Ground-state bootstrap of two planar rotors with dipole-like coupling

The angles φⱼ have period 2π, and nⱼ = −i ∂/∂φⱼ has no cut-off. H = n₁² + 2n₂² + V, with
  V = −1.5 cos(φ₁ + φ₂) − 0.5 cos(φ₁ − φ₂).
Bound the ground energy E₀ on both sides.

Bounds are rounded outwards (lower ones down, upper ones up). Gaps and growth factors come from the printed numbers, and keep two significant digits.

The ground state is invariant under (φ₁, φ₂) → (−φ₁, −φ₂) and (φ₁, φ₂) → (φ₁ + π, φ₂ + π). For an angle θ, write i[H, θ] = 2κm with [θ, m] = i, and V′ = i[m, V]. The stationarity of m sin tθ is the recursion 2κt⟨m cos tθ m⟩ = ⟨V′ sin tθ⟩ − ½κt³⟨cos tθ⟩. For instance, at t = 1:
  θ = φ₁ + φ₂: κ = 3, m = (n₁ + 2n₂)/3, V′ = (9 sin(φ₁ + φ₂) − sin(φ₁ − φ₂))/6
    ⟨m cos θ m⟩ = (9 + ⟨cos 2φ₁⟩ − 18⟨cos(φ₁ + φ₂)⟩ − ⟨cos 2φ₂⟩ − 9⟨cos(2φ₁ + 2φ₂)⟩)/72
  θ = φ₁ − φ₂: κ = 3, m = (n₁ − 2n₂)/3, V′ = −0.5 sin(φ₁ + φ₂) + 0.5 sin(φ₁ − φ₂)
    ⟨m cos θ m⟩ = (1 + ⟨cos 2φ₁⟩ − 6⟨cos(φ₁ − φ₂)⟩ − ⟨cos 2φ₂⟩ − ⟨cos(2φ₁ − 2φ₂)⟩)/24

For a real periodic F, H is the local energy ε = (H exp F)/exp F plus a positive form in the operators ∂ⱼ − ∂ⱼF. Take
  F = 0.35 cos(φ₁ + φ₂) + 0.14 cos(φ₁ − φ₂)
  ∂₁F = −0.35 sin(φ₁ + φ₂) − 0.14 sin(φ₁ − φ₂)
  ∂₂F = −0.35 sin(φ₁ + φ₂) + 0.14 sin(φ₁ − φ₂)
  ε = −0.21315 − 0.049 cos 2φ₁ − 0.45 cos(φ₁ + φ₂) − 0.08 cos(φ₁ − φ₂) + 0.049 cos 2φ₂ + 0.18375 cos(2φ₁ + 2φ₂) + 0.0294 cos(2φ₁ − 2φ₂)
A sum of squares proves ε ≥ −0.67, so E₀ ≥ −0.67. With more harmonics,
  F = 0.02 cos 2φ₁ + 0.44 cos(φ₁ + φ₂) + 0.16 cos(φ₁ − φ₂) − 0.01 cos 2φ₂ − 0.02 cos(2φ₁ + 2φ₂)
  ε = −0.3324 + 0.008 cos 2φ₁ − 0.1272 cos(φ₁ + φ₂) − 0.02 cos(φ₁ − φ₂) − 0.008 cos 2φ₂ + 0.0008 cos 4φ₁ + 0.024 cos(3φ₁ + φ₂) + 0.0064 cos(3φ₁ − φ₂) + 0.0504 cos(2φ₁ + 2φ₂) + 0.0384 cos(2φ₁ − 2φ₂) − 0.024 cos(φ₁ + 3φ₂) − 0.0064 cos(φ₁ − 3φ₂) + 0.0004 cos 4φ₂ − 0.0016 cos(4φ₁ + 2φ₂) − 0.0528 cos(3φ₁ + 3φ₂) + 0.0016 cos(2φ₁ + 4φ₂) + 0.0024 cos(4φ₁ + 4φ₂)
Now ε ≥ −0.52, so E₀ ≥ −0.52.

At level L, an operator O combines products of up to L of V's exponentials, and of up to L − 1 with one nⱼ. Every state has ⟨O†O⟩ ≥ 0, and the ground state is stationary and has ⟨O†[H, O]⟩ ≥ 0 too. The least and greatest ⟨H⟩ that they allow bound E₀, by exactly checked semidefinite duals. The gap is from the lower bound to the best trial energy, relative to the energy gained from V, −E₀ ≈ 0.383.

L | operators | lower, from ⟨O†O⟩ alone | lower | upper | gap | seconds
1 | 7 | −0.585 | −0.442 | none | 0.15 | 0.05
2 | 23 | −0.3933 | −0.38359 | 0.752 | 4.1×10⁻⁴ | 0.1
3 | 51 | −0.38385 | −0.383432584 | 0.476 | 8.1×10⁻⁸ | 0.9

Trial states give E₀ ≤ −0.094 (a product state) and E₀ ≤ −0.383432553 (all |nⱼ| ≤ 15). The bootstrap's upper bound can't pass about −0.059, the ground energy with n shifted by (0, 0.5), whose commutators are the same. With constraints left out at level 2:

restriction | lower | distance from the best trial energy grows by
no exponential multiplies an nⱼ | −0.3919 | ×54
only multiples of one term's angle | −0.38395 | ×3.3
⟨O†[H, O]⟩ ≥ 0 only at level 1, stationarity kept | −0.3920 | ×54
no new operator uses φ₁ + φ₂ | −0.436 | ×330
no new operator uses φ₁ − φ₂ | −0.3893 | ×37

The constraints bound other means too. The last two columns are uncertified.

mean of | certified at level 2, with ⟨H⟩ ≤ the trial energy | an optimum of ⟨O†O⟩ ≥ 0 at level 1 | product state
cos(φ₁ − φ₂) | [0.1639, 0.1688] | 0.30 | 0.28
cos(φ₁ + φ₂) | [0.4170, 0.4245] | 0.53 | 0.28
n₁² | [0.1112, 0.1154] | 0.14 | 0.22
n₁n₂ | [0.0806, 0.0844] | 0.072 | 0 within 10⁻⁴
n₂² | [0.1070, 0.1108] | 0.11 | 0.12

Second-order perturbation theory gives −0.4167, which is provably too low.